Contact forces on a line: energy bounds for AAABBB with masses 1 : 1

Particles on a continuous line, at zero total momentum, have H = Σpᵢ²/2mᵢ − Σgᵢⱼ δ(xᵢ − xⱼ), with ħ = 1, masses m_A = 1 and m_B = 1, and couplings g_AA = 1, g_AB = 2 and g_BB = 0. Like particles are bosons. Bound the bottom E of the spectrum of AAABBB, and test its stability.

Bounds given as decimals are rounded outwards (lower ones down, upper ones up), and decimal values of ε down. Percentages come from the printed numbers.

Pairs. If the kinetic energy is shared out as Σaᵢⱼpᵢⱼ², with pᵢⱼ conjugate to xᵢ − xⱼ, each attractive pair contributes at least −g²/4a. With μ the reduced mass, the naive a = 1/(10μ) drops the pairs' overall motion, and Hall and Post's a = (mᵢ + mⱼ)/(2μΣm) does not. Their optimized version also mixes spectators' momenta into each pᵢⱼ (particles are numbered alphabetically). Percentages are gaps to the best upper bound, relative to its size.
The attractive pairs AA and AB get a = (1/5, 1/5) and E ≥ 3 × (−5/4) + 9 × (−5) = −195/4 (171%), or a = (1/3, 1/3) and E ≥ 3 × (−3/4) + 9 × (−3) = −117/4 (62%). With p₁₂ = (p₁ − p₂)/2 and p₁₄ = (p₁ − p₄)/2 + (5/304)(p₂ + p₃) + (29/304)(p₅ + p₆), the shares can be a = (0.2270, 0.4700), rounded down, and E ≥ −22.46 (25%).

Orderings. Cut space into the orderings of the particles, and split each contact's g into shares y and y′ for the two orderings that meet there. In one ordering, give the particles numbers u that step up by y from left to right. Completing the squares |∂ᵢΨ + 2mᵢuᵢΨ|², with Σmu shifted to 0, absorbs those shares and leaves the energy ε = −2[Σmu² − (Σmu)²/Σm], so E ≥ min ε. One choice is y = g/2. Another is Barta's, 2mᵢuᵢ = −∂ᵢ ln ψ for ψ = exp(−Σκᵢⱼ|xᵢ − xⱼ|) with κ = μg, and then ε is ψ's local energy. Mirror images are counted together.
Here κ = 1/2 (AA), 1 (AB) and 0 (BB).
ordering | ε for y = g/2 | 2mu from ψ | its ε
AAABBB | −31/4 | −4, −3, −2, 3, 3, 3 | −28
AABABB | −269/12 | −4, −3, 1, 0, 3, 3 | −22
AABBAB | −197/12 | −4, −3, 1, 1, 2, 3 | −20
AABBBA | −31/4 | −4, −3, 1, 1, 1, 4 | −22
ABAABB | −233/12 | −4, −1, −1, 0, 3, 3 | −18
ABABAB | −35 | −4, −1, −1, 1, 2, 3 | −16
ABABBA | −65/3 | −4, −1, −1, 1, 1, 4 | −18
ABBAAB | −47/3 | −4, −1, −1, 1, 2, 3 | −16
BAAABB | −55/4 | −3, −2, −1, 0, 3, 3 | −16
BAABAB | −83/3 | −3, −2, −1, 1, 2, 3 | −14
Halving is limited by ABABAB, where u = (0, 1, 2, 3, 4, 5) and E ≥ −2[55 − 15²/6] = −35 (94%). Barta's choice is limited by AAABBB, and gives E ≥ −28 (55%).

Best shares. Maximizing min ε, with y + y′ ≥ g at each contact, is a convex problem, whose solution is rounded here. The last column compares its multipliers with the orderings' probabilities in the best one-term trial state, each rounded so that they add up to 1.
ordering | y | ε | probability
AAABBB | 0.5, 0.5, 1.89, 0, 0 | −18.14 | 0.079 / 0.062
AABABB | 0.5, 1.45, 0.11, 1.17, 0 | −18.22 | 0.093 / 0.081
AABBAB | 0.5, 1.59, 0, 0.83, 0.52 | −18.07 | 0.097 / 0.092
AABBBA | 0.5, 1.72, 0, 0, 1.48 | −18.14 | 0.082 / 0.076
ABAABB | 1.07, 0.55, 0.5, 1.31, 0 | −18.20 | 0.104 / 0.101
ABABAB | 1.17, 0.41, 0.82, 0.69, 0.61 | −18.21 | 0.110 / 0.115
ABABBA | 1.27, 0.28, 1, 0, 1.39 | −18.21 | 0.096 / 0.094
ABBAAB | 1.29, 0, 1.18, 0.5, 0.73 | −18.10 | 0.108 / 0.115
BAAABB | 0.93, 0.5, 0.5, 1.44, 0 | −18.15 | 0.111 / 0.124
BAABAB | 0.83, 0.5, 1, 0.56, 0.71 | −18.22 | 0.120 / 0.140
So E ≥ −18.22, and with six decimals in y, E ≥ −18.17 (0.83%, 0.1 s).

Upper bounds. The state exp(−Σ c × gap between neighbours) is continuous if each rate c depends only on the two groups that the gap separates, and an ordering then has weight Π1/c, as does its mirror image.
Barta's ψ has c = 4 (A|AABBB), 3 (B|AAABB), 7 (AA|ABBB), 5 (AB|AABB), 6 (BB|AAAB), 9 (AAA|BBB) and 6 (AAB|ABB), and the weighted mean of its ε gives E ≤ −17.80. Rates (3.9, 3.2, 6.6, 5.3, 6, 8.2, 6.2) give −17.98, and a sum of six such terms gives −18.02 (5.1 s).

Result. The same method bounds the fragments, whose energies are the break-up thresholds. For the whole cluster, −18.17 ≤ E ≤ −18.02. The thresholds obey E(AAABB) ≥ −11.69, E(AABBB) ≥ −9.46, E(AABB) + E(AB) ≥ −7.01 and E(AAAB) + E(BB) ≥ −5.86, and the rest are no lower than the last, so AAABBB is stable by at least 6.3.